Five particles on a line with contact forces, of masses 1, 1, 1, 1 and 1

In the 1D continuum (ħ = 1), five particles with masses 1, 1, 1, 1 and 1 have
H = p₁²/2 + p₂²/2 + p₃²/2 + p₄²/2 + p₅²/2 − δ(x₁₂) − δ(x₁₃) − 6δ(x₁₄) − 6δ(x₁₅) − δ(x₂₃) − 6δ(x₂₄) − 6δ(x₂₅) − 6δ(x₃₄) − 6δ(x₃₅) + δ(x₄₅).
E is the bottom of the spectrum at zero total momentum, with no exchange symmetry imposed. Here xᵢⱼ = xᵢ − xⱼ.

Final and intermediate bounds are rounded outwards (lower ones down, upper ones up). Percentage gaps come from the printed bounds.

1. Pairs. If the momentum k is conjugate to a separation x, the lowest level of ak² − gδ(x) is −g²/(4a). A sum of such terms is at least the sum of their minima, and repulsions can be dropped. If each particle splits its kinetic energy equally among its attractive pairs, they get a = 1/4, 1/4, 7/24, 7/24, 1/4, 7/24, 7/24, 7/24, 7/24, and E ≥ −(3/(1/4) + 6·36/(7/24))/4 = −1317/7 ≥ −188.15.

2. Local energy. The kinks of ψ = exp(−(1/2)(|x₁₂| + |x₁₃| + 6|x₁₄| + 6|x₁₅| + |x₂₃| + 6|x₂₄| + 6|x₂₅| + 6|x₃₄| + 6|x₃₅| − |x₄₅|)) cancel every δ. With the particles in a given order, ψ decays along each gap at a rate that sums the coefficients across it. Let Q = Σ (change of rate at a particle)²/(its mass). With rates in units of 1/2, Hψ/ψ = −(1/8)Q. Up to symmetry, with relative multiplicities marked ×, the orders are
12345 (×2): rates 14, 26, 36, 17; Q = 14² + 12² + 10² + 19² + 17² = 1090
12435 (×2): rates 14, 26, 19, 17; Q = 14² + 12² + 7² + 2² + 17² = 682
12453 (×2): rates 14, 26, 19, 14; Q = 14² + 12² + 7² + 5² + 14² = 610
14235 (×2): rates 14, 19, 19, 17; Q = 14² + 5² + 2² + 17² = 514
14253: rates 14, 19, 19, 14; Q = 14² + 5² + 5² + 14² = 442
41235: rates 17, 19, 19, 17; Q = 17² + 2² + 2² + 17² = 586
By Barta's inequality the worst order, 12345, gives E ≥ −(1/8)·1090 = −136.25.

3. The same ψ as a trial state. An order's weight is its relative multiplicity (1 unless marked) over the product of its rates:
Σ weights = 2/222768 + 2/117572 + 2/96824 + 2/85918 + 1/70756 + 1/104329 ≤ 0.000093641,
Σ weights·Q = 2180/222768 + 1364/117572 + 1220/96824 + 1028/85918 + 442/70756 + 586/104329 ≥ 0.057816,
so E ≤ −(1/8)·0.057816/0.000093641 ≤ −77.17.

Result: −136.25 ≤ E ≤ −77.17. Relative to the trial state's total binding, 77.17, the gaps are 144% (equal shares) and 76.6% (local energy). Orders equivalent to 12345 hold 9.6% of ψ², and those equivalent to 14235, with the largest weight, hold 24.9%.

The same argument bounds each pair of fragments. Their largest Q (0 for one without attraction) add up to one of these values, each shown for one split:
2345 and 1: 13² + 11² + 13² + 11² = 580
1235 and 4: 8² + 6² + 4² + 18² = 440
345 and 12: 12² + 7² + 5² + 1² + 1² = 220
235 and 14: 7² + 5² + 12² + 6² + 6² = 290
123 and 45: 2² + 2² = 8
So the break-up threshold is at least −(1/8)·580 = −72.5, and the cluster is bound by at least 4.67.

Second case. Five particles with masses 1, 1, 1, 1 and 1 have
H = p₁²/2 + p₂²/2 + p₃²/2 + p₄²/2 + p₅²/2 − δ(x₁₂) − δ(x₁₃) − 4δ(x₁₄) − 4δ(x₁₅) − δ(x₂₃) − 4δ(x₂₄) − 4δ(x₂₅) − 4δ(x₃₄) − 4δ(x₃₅) − 6δ(x₄₅).

1. Pairs. If each particle splits its kinetic energy equally among its pairs, they get a = 1/4, 1/4, 1/4, 1/4, 1/4, 1/4, 1/4, 1/4, 1/4, 1/4, and E ≥ −(3/(1/4) + 6·16/(1/4) + 36/(1/4))/4 = −135.

2. Local energy. The kinks of ψ = exp(−(1/2)(|x₁₂| + |x₁₃| + 4|x₁₄| + 4|x₁₅| + |x₂₃| + 4|x₂₄| + 4|x₂₅| + 4|x₃₄| + 4|x₃₅| + 6|x₄₅|)) cancel every δ. With rates in units of 1/2, Hψ/ψ = −(1/8)Q. Up to symmetry, with relative multiplicities marked ×, the orders are
12345 (×2): rates 10, 18, 24, 18; Q = 10² + 8² + 6² + 6² + 18² = 560
12435 (×2): rates 10, 18, 20, 18; Q = 10² + 8² + 2² + 2² + 18² = 496
12453 (×2): rates 10, 18, 20, 10; Q = 10² + 8² + 2² + 10² + 10² = 368
14235 (×2): rates 10, 20, 20, 18; Q = 10² + 10² + 2² + 18² = 528
14253: rates 10, 20, 20, 10; Q = 10² + 10² + 10² + 10² = 400
41235: rates 18, 20, 20, 18; Q = 18² + 2² + 2² + 18² = 656
By Barta's inequality the worst order, 41235, gives E ≥ −(1/8)·656 = −82.

3. The same ψ as a trial state.
Σ weights = 2/77760 + 2/64800 + 2/36000 + 2/72000 + 1/40000 + 1/129600 ≤ 0.00017264,
Σ weights·Q = 1120/77760 + 992/64800 + 736/36000 + 1056/72000 + 400/40000 + 656/129600 ≥ 0.079884,
so E ≤ −(1/8)·0.079884/0.00017264 ≤ −57.84.

Result: −82 ≤ E ≤ −57.84. Relative to the trial state's total binding, 57.84, the gaps are 133% (equal shares) and 41.8% (local energy). Orders equivalent to 41235 hold 4.5% of ψ², and those equivalent to 12453, with the largest weight, hold 32.2%.

The same argument bounds each pair of fragments. Their largest Q add up to one of these values, each shown for one split:
2345 and 1: 14² + 1² + 1² + 14² = 394
1235 and 4: 6² + 4² + 2² + 12² = 200
345 and 12: 10² + 10² + 1² + 1² = 202
235 and 14: 5² + 3² + 8² + 4² + 4² = 130
123 and 45: 2² + 2² + 6² + 6² = 80
So the break-up threshold is at least −(1/8)·394 = −49.25, and the cluster is bound by at least 8.59.

Third case. Five particles with masses 1, 1, 1, 1 and 1 have
H = p₁²/2 + p₂²/2 + p₃²/2 + p₄²/2 + p₅²/2 − δ(x₁₂) − δ(x₁₃) − 2δ(x₁₄) − δ(x₁₅) − δ(x₂₃) − 2δ(x₂₄) − δ(x₂₅) − 2δ(x₃₄) − δ(x₃₅) − δ(x₄₅).

1. Pairs. If each particle splits its kinetic energy equally among its pairs, they get a = 1/4, 1/4, 1/4, 1/4, 1/4, 1/4, 1/4, 1/4, 1/4, 1/4, and E ≥ −(7/(1/4) + 3·4/(1/4))/4 = −19.

2. Local energy. The kinks of ψ = exp(−(1/2)(|x₁₂| + |x₁₃| + 2|x₁₄| + |x₁₅| + |x₂₃| + 2|x₂₄| + |x₂₅| + 2|x₃₄| + |x₃₅| + |x₄₅|)) cancel every δ. With rates in units of 1/2, Hψ/ψ = −(1/8)Q. Up to symmetry the orders are
12345: rates 5, 8, 9, 4; Q = 5² + 3² + 1² + 5² + 4² = 76
12354: rates 5, 8, 9, 7; Q = 5² + 3² + 1² + 2² + 7² = 88
12435: rates 5, 8, 7, 4; Q = 5² + 3² + 1² + 3² + 4² = 60
12453: rates 5, 8, 7, 5; Q = 5² + 3² + 1² + 2² + 5² = 64
12534: rates 5, 8, 8, 7; Q = 5² + 3² + 1² + 7² = 84
12543: rates 5, 8, 8, 5; Q = 5² + 3² + 3² + 5² = 68
14235: rates 5, 8, 7, 4; Q = 5² + 3² + 1² + 3² + 4² = 60
14253: rates 5, 8, 7, 5; Q = 5² + 3² + 1² + 2² + 5² = 64
15234: rates 5, 7, 8, 7; Q = 5² + 2² + 1² + 1² + 7² = 80
41235: rates 7, 8, 7, 4; Q = 7² + 1² + 1² + 3² + 4² = 76
By Barta's inequality the worst order, 12354, gives E ≥ −(1/8)·88 = −11.

3. The same ψ as a trial state.
Σ weights = 1/1440 + 1/2520 + 1/1120 + 1/1400 + 1/2240 + 1/1600 + 1/1120 + 1/1400 + 1/1960 + 1/1568 ≤ 0.0065250,
Σ weights·Q = 76/1440 + 88/2520 + 60/1120 + 64/1400 + 84/2240 + 68/1600 + 60/1120 + 64/1400 + 80/1960 + 76/1568 = 41/90 ≥ 0.45555,
so E ≤ −(1/8)·0.45555/0.0065250 = −3037/348 ≤ −8.72.

Result: −11 ≤ E ≤ −8.72. Relative to the trial state's total binding, 8.72, the gaps are 118% (equal shares) and 26.1% (local energy). Orders equivalent to 12354 hold 6.1% of ψ², and those equivalent to 12435, with the joint largest weight, hold 13.7%.

The same argument bounds each pair of fragments. Their largest Q add up to one of these values, each shown for one split:
2345 and 1: 4² + 2² + 1² + 5² = 46
1235 and 4: 3² + 1² + 1² + 3² = 20
1234 and 5: 4² + 2² + 6² = 56
235 and 14: 2² + 2² + 2² + 2² = 16
234 and 15: 3² + 1² + 4² + 1² + 1² = 28
123 and 45: 2² + 2² + 1² + 1² = 10
So the break-up threshold is at least −(1/8)·56 = −7, and the cluster is bound by at least 1.72.